A two-dimensional donor with Rashba and Dresselhaus couplings

In effective atomic units, H = ½p² + 0.7σ_xp_y − 0.3σ_yp_x − 1/r, with Pauli matrices σ. The Rashba and Dresselhaus constants are 0.5 and 0.2, with x along [110]. Enclose E, the second level with J_z = L_z + σ_z/2 ≡ 1/2 mod 2, in the 2D continuum.

Bounds are rounded outwards (lower ones down, upper ones up). Gaps and percentages come from the printed numbers.

Without the attraction, H₀ has the lowest band ½p² − √((0.7p_y)² + (0.3p_x)²). Its minimum is at |p| = 0.7, where the energy is E₀ = −0.7²/2 = −0.245.

Giving 0.24p² to the attraction puts its second level in this sector, n = 3/2, at −(2/9)/0.48. Then the band of H₀ − 0.24p² starts at −0.7²/1.04 = −49/104. Together, E ≥ −0.9342.

To prove E ≥ ε, show that H − ε has at most one negative eigenvalue. For a share t of the kinetic energy, write H − ε = [t(p² + λ²)/2 − 1/r] + W. The bracket is diagonal in the Sturmians, which are Coulomb functions with the common exponent λ and ⟨1/r⟩ = 1. Its entries are tλn − 1, with n = radial nodes + |m| + ½, so only the first few are negative. If W ≥ 0, then W ≥ WP(PWP)⁻¹PW for any projector P (Aronszajn), and with P on a few Sturmians that leaves a finite matrix.

Now P takes all Sturmians with n ≤ N. The upper bound is Rayleigh–Ritz's in the same shells, with its own λ, and both are checked in interval arithmetic.
N | functions | λ | t | lower | upper | gap/binding | seconds, given λ
3/2 | 4 | 1.2 | 0.4 | −0.71 | −0.22 | 1.7 | 0.008
5/2 | 9 | 1 | 0.38 | −0.595 | −0.492 | 0.35 | 0.008
9/2 | 25 | 1 | 0.34 | −0.5413 | −0.5348 | 0.022 | 0.01
13/2 | 49 | 1 | 0.337 | −0.53824 | −0.53793 | 0.0011 | 0.02
19/2 | 100 | 1 | 0.337 | −0.53810902 | −0.5381064 | 8.9e-6 | 0.03
27/2 | 196 | 1 | 0.33 | −0.5381081908 | −0.5381081880 | 9.6e-9 | 0.05
The binding energy obeys 0.2931081880 ≤ E₀ − E ≤ 0.2931081908, and relative gaps use its lower end. The earlier lower bound falls short of the best upper one by 135% (shared kinetic energy).

Keeping only the lowest angular momenta, at N = 13/2 and the same λ, with t searched afresh:
max abs(m) | its weight in ψ at N = 27/2 (uncertified) | lower | upper
0 | 0.0263 | −1.08 | −0.22
1 | 0.5179 | −0.72 | −0.43
2 | 0.3593 | −0.586 | −0.507
3 | 0.0653 | −0.551 | −0.525
4 | 0.0268 | −0.5402 | −0.5364

The best Ritz function's moments (uncertified) are ⟨1/r⟩ ≈ 0.545, ⟨r⟩ ≈ 2.45, ⟨σ_xp_y⟩ ≈ −0.624 and ⟨σ_yp_x⟩ ≈ 0.316.

Other levels, bounded the same way:
sector | level | lower | upper | level − E ≥ | ≤
J_z ≡ 1/2 mod 2 | 1 | −2.28306 | −2.28305 | −1.74496 | −1.74494

Varying a factor on the coupling:
factor | E₀ | binding at least | at most
0.3 | −0.02205 | 0.24007 | 0.24009
0.7 | −0.1201 | 0.27592 | 0.27593
1 | −0.245 | 0.29310 | 0.29311
1.4 | −0.4802 | 0.30264 | 0.30265